When do the charges 1 and −3 bind the state (1,0,1)?

An electron in ℝ³ has H = −½Δ − 1/r_A + 3/r_B in atomic units, with A and B fixed R apart. In ξ = (r_A+r_B)/R and η = (r_B−r_A)/R, that state has axial angular momentum m = 1, one node in ξ and no node in η. We enclose the critical distance R* beyond which its energy E is negative.

Bounds are rounded outwards (lower ones down, upper ones up). Gaps and percentages come from the printed bounds, and the last table's shares are rounded down.

Far apart it is A's n = 3 parabolic state with n₁ = 1 and n₂ = 0, and E ≈ −1/18 + 3/R − 27/(2R²), whose first two terms cancel at R = 54. By scaling, a level once bound stays so as R grows. At zero energy, 2r_Ar_B·H splits into X = −∂(ξ²−1)∂ + 1/(ξ²−1) + 2Rξ and Y = −∂(1−η²)∂ + 1/(1−η²) − 4Rη. The state is bound exactly when X's second eigenvalue α and Y's lowest β have α + β < 0.
Put κ² = 4R and x = κ(ξ−1). Expand in Laguerre functions, f = √x e^(−x/2) Σ cₖLₖ⁽¹⁾(x), whose squared norms go as the binomials C(k+1,1). X is the diagonal κ(2k+2) + κ²/2 + ¼, plus D†D with D = x d/dx + ½, minus 0.5κ/(x+2κ). D†D is a sum of squares, Σ ¼C(k+1,1)[k·cₖ₋₁ − (k+2)cₖ₊₁]². The last term is −1/4 plus more squares, since f²x/(x+2κ) is the minimum of (f−d)² + xd²/(2κ) over a second series d with coefficients dₖ. On series Σ (2l+1)uₗPₗ⁽¹⁾(η) of associated Legendre functions, Y has the form Σ C(l+1,2)[(2l+1)(l²+l−4R)uₗ² + 4R(l+2)(uₗ−uₗ₊₁)²]. Dropping squares lowers every eigenvalue, setting coefficients to zero raises it, and the negative pivots of Gaussian elimination count a form's negative eigenvalues. Forms are shown rounded, but their pivots come from the exact ones.

Take κ = 13.5, so R = 45.5625, and drop the squares that reach k ≥ 4 or l ≥ 11. X − 145 leaves a tail ≥ 81.1 and
−26.88c₀² + 0.25c₁² + 81.38c₂² + 216.5c₃² + 0.25(2c₁)² + 0.5(c₀ − 3c₂)² + 0.75(2c₁ − 4c₃)² + 0.25(c₀ − d₀)² + 0.5(c₁ − d₁)² + 0.75(c₂ − d₂)² + (c₃ − d₃)² + 0.01852(d₀ − d₁)² + 0.05556(d₁ − d₂)² + 0.1111(d₂ − d₃)²,
with the pivots 0.269 (d₀), −26.4 (c₀), 0.573 (d₁), 4.31 (c₁), 0.911 (d₂), 86.1 (c₂), 1.10 (d₃), 220 (c₃), so α ≥ 145. Y + 145 leaves a tail ≥ 94.7 and this matrix:
l | diagonal | to l+1 | pivot
1 | 441 | −546.8 | 441
2 | 2265 | −2187 | 1587
3 | 6594 | −5468 | 3580
4 | 14850 | −10935 | 6501
5 | 28875 | −19136 | 10481
6 | 51051 | −30618 | 16113
7 | 84420 | −45927 | 26240
8 | 132804 | −65610 | 52419
9 | 200925 | −90214 | 118804
10 | 174240 | – | 105736
With no negative pivot, β ≥ −145, so R* ≥ 45.5625.

Take κ = 14, so R = 49, and zero the coefficients with k ≥ 4 or l ≥ 11. X − 156.5 leaves the form
−30.5c₀² − 5c₁² + 76.5c₂² + 214c₃² + 0.25(2c₁)² + 0.5(c₀ − 3c₂)² + 0.75(2c₁ − 4c₃)² + (3c₂)² + 1.25(4c₃)² + 0.25(c₀ − d₀)² + 0.5(c₁ − d₁)² + 0.75(c₂ − d₂)² + (c₃ − d₃)² + 0.01786(d₀ − d₁)² + 0.05357(d₁ − d₂)² + 0.1071(d₂ − d₃)² + 0.1786d₃²,
with the pivots 0.268 (d₀), −30.0 (c₀), 0.570 (d₁), −0.938 (c₁), 0.908 (d₂), 90.2 (c₂), 1.27 (d₃), 285 (c₃), so α < 156.5. Y + 156.5 leaves this matrix:
l | diagonal | to l+1 | pivot
1 | 475.5 | −588 | 476
2 | 2438 | −2352 | 1710
3 | 7077 | −5880 | 3843
4 | 15885 | −11760 | 6888
5 | 30773 | −20580 | 10693
6 | 54191 | −32928 | 14582
7 | 89250 | −49392 | 14896
8 | 139842 | −70560 | −23928
9 | 210758 | −97020 | 418831
10 | 307808 | – | 285333
With one negative pivot, β < −156.5, so R* < 49.

With R tuned, longer cuts close in on R*:
Laguerre terms | Legendre terms | R* ≥ | R* < | gap/R* | time
3 | 2 | 21.4 | none | – | 10 ms
3 | 4 | 29.8 | 77.7 | 100% | 20 ms
3 | 6 | 39.6 | 51.3 | 24% | 20 ms
3 | 8 | 45.7 | 48.4 | 5.6% | 20 ms
4 | 10 | 48.034 | 48.086 | 0.11% | 20 ms
4 | 12 | 48.0696 | 48.0768 | 0.015% | 20 ms
6 | 12 | 48.07570 | 48.07644 | 0.0015% | 30 ms
6 | 14 | 48.076265 | 48.076303 | 7.9×10⁻⁵% | 30 ms
The estimate 54 was 12% too large.

Past 48.1, separation at E < 0 encloses the energy:
R | E | share of −1/18, at least | large-R series
53 | [−0.00608, −0.00447] | 8.0% | −0.00376
62 | [−0.0111, −0.0110] | 19% | −0.0107
77 | [−0.0191, −0.0190] | 34% | −0.0189
96 | [−0.0259, −0.0258] | 46% | −0.0258
140 | [−0.0349, −0.0348] | 62% | −0.0348
240 | [−0.0433, −0.0432] | 77% | −0.0433